A one-dimensional cluster A₂BC with contact forces

The real line holds two bosons A of mass 2, one particle B of mass 4 and one particle C of mass 1. H = Σpᵢ²/2mᵢ + Σgᵢⱼδ(xᵢ − xⱼ) over six pairs (ħ = 1), where g(AA) = 0, g(AB) = −3, g(AC) = 1 and g(BC) = −4. Is A₂BC stable, and where is the bottom E of its spectrum?

Decimal bounds, including those on the margin of stability, are rounded outwards (lower ones down, upper ones up). Percentages come from the printed bounds.

A pair of reduced mass μ has the cusp exp(−κ|x|), with κ = −μg: κ(AA) = 0 × 1 = 0, κ(AB) = 3 × 4/3 = 4, κ(AC) = −1 × 2/3 = −2/3 and κ(BC) = 4 × 4/5 = 16/5. So AB is bound at −½ × 4 × 3 = −6 and BC is bound at −½ × 16/5 × 4 = −32/5.

Hall–Post: the internal kinetic energy is the sum of the pairs' relative ones with weights (mᵢ + mⱼ)/9, and each weight divides that pair's energy. Dropping the AC repulsion leaves E ≥ −2 × 6/(2/3) − (32/5)/(5/9) = −738/25 = −29.5200.

Barta: E is at least the least Hψ/ψ of any positive ψ. The product ψ of the six cusps cancels every δ, and decays in each gap at the rate a = Σκ of the pairs spanning it. With vᵢ = −∂ᵢ ln ψ/mᵢ, the six orderings up to reflection have
ordering | a | v | Hψ/ψ = −Σ½mv² | probability, rounded to sum to 1
AABC | 10/3, 20/3, 28/15 | −5/3, −5/3, 6/5, 28/15 | −25/9 − 25/9 − 72/25 − 392/225 = −458/45 | 0.3094
AACB | 10/3, 20/3, 56/5 | −5/3, −5/3, −68/15, 14/5 | −25/9 − 25/9 − 2312/225 − 392/25 = −1418/45 | 0.0516
ABAC | 10/3, 98/15, 28/15 | −5/3, −4/5, 7/3, 28/15 | −25/9 − 32/25 − 49/9 − 392/225 = −506/45 | 0.3157
ABCA | 10/3, 98/15, 10/3 | −5/3, −4/5, 16/5, 5/3 | −25/9 − 32/25 − 128/25 − 25/9 = −538/45 | 0.1768
ACAB | 10/3, 98/15, 56/5 | −5/3, −16/5, −7/3, 14/5 | −25/9 − 128/25 − 49/9 − 392/25 = −1306/45 | 0.0526
BAAC | 56/5, 98/15, 28/15 | −14/5, 7/3, 7/3, 28/15 | −392/25 − 49/9 − 49/9 − 392/225 = −1274/45 | 0.0939
The least value, in AACB, proves E ≥ −1418/45 ≥ −31.5112. The probabilities go as 1/Πa, and averaging with their unrounded values gives E ≤ −14.6240.

The v need not be a gradient. Squaring ∂ᵢ + mᵢvᵢ proves E ≥ −max Σ½mv² whenever the separation speeds of two neighbours, before and after their exchange, add up to at least −2g: 0 for AA, 6 for AB, −2 for AC and 8 for BC. The optimum rounds to this, with v reversed and negated in mirror images.
ordering | v | Σ½mv²
AABC | −1.95, −1.95, 1.06, 3.53 | 16.08265
AACB | −1.04, −1.04, −3.6, 1.93 | 16.093
ABAC | −2.61, −0.5, 2.49, 2.26 | 16.066
ABCA | −2.53, −0.49, 3.51, 1.74 | 16.06875
ACAB | −0.99, −2.46, −1.9, 2.06 | 16.1031
BAAC | −2.1, 1.79, 1.79, 1.26 | 16.022
In ABAC, for instance, AB has 2.11 + 3.89 = 6 with BAAC, BA has 2.99 + 3.01 = 6 with AABC and AC has −0.23 − 1.77 = −2 with ABCA. Hence E ≥ −16.1031.

For an upper bound, let the rate in a gap depend freely on the two groups that it separates: a = 4 for A–ABC, 10 for B–A₂C, 2.5 for C–A₂B, 7.1 for A₂–BC and 6.8 for AB–AC.
ordering | probability | v | Σ½mv² | contacts Σga
AABC | 0.2758 | −2, −1.55, 1.15, 2.5 | 12.17 | −21.3 − 10 = −31.3
AACB | 0.0690 | −2, −1.55, −2.9, 2.5 | 23.11 | 7.1 − 40 = −32.9
ABAC | 0.2880 | −2, −0.7, 2.15, 2.5 | 12.73 | −12 − 20.4 + 2.5 = −29.9
ABCA | 0.1800 | −2, −0.7, 2.8, 2 | 12.90 | −12 − 27.2 + 4 = −35.2
ACAB | 0.0720 | −2, −2.8, −1.6, 2.5 | 22.98 | 4 + 6.8 − 30 = −19.2
BAAC | 0.1152 | −2.5, 1.6, 2.15, 2.5 | 22.81 | −30 + 2.5 = −27.5
The unrounded entries give E ≤ −15.1794, and sums of 3, 8 and 24 such functions, with identical particles told apart and then symmetrized, give −15.2835, −15.4261 and −15.4736 (0.90 s).

Against E ≤ −15.4736, relative gaps are 91% for Hall–Post, 104% for Barta and 3.9% for the unrounded v, whose bound is −16.0700 (10 ms). Dropping the AC repulsion lowers that to −19.108. Uncertified, the optimum's multipliers (and the trial state) give probability 0.249 (0.277) to ABAC, 0.231 (0.258) to AABC and 0.161 (0.174) to ABCA, the trial state's three likeliest orderings, while ⟨δ⟩ is 1.87 (2.08) for AA, 3.91 (3.85) for AB, 1.19 (1.41) for AC and 2.76 (2.65) for BC.

The same bound on the fragments gives thresholds of at least −12.3533 for C + A₂B, at least −11.0642 for A + ABC, −32/5 for A₂ + BC, −6 for AB + AC and 0 for B + A₂C. So A₂BC is stable, by at least 3.1203, or about 20% of |E|.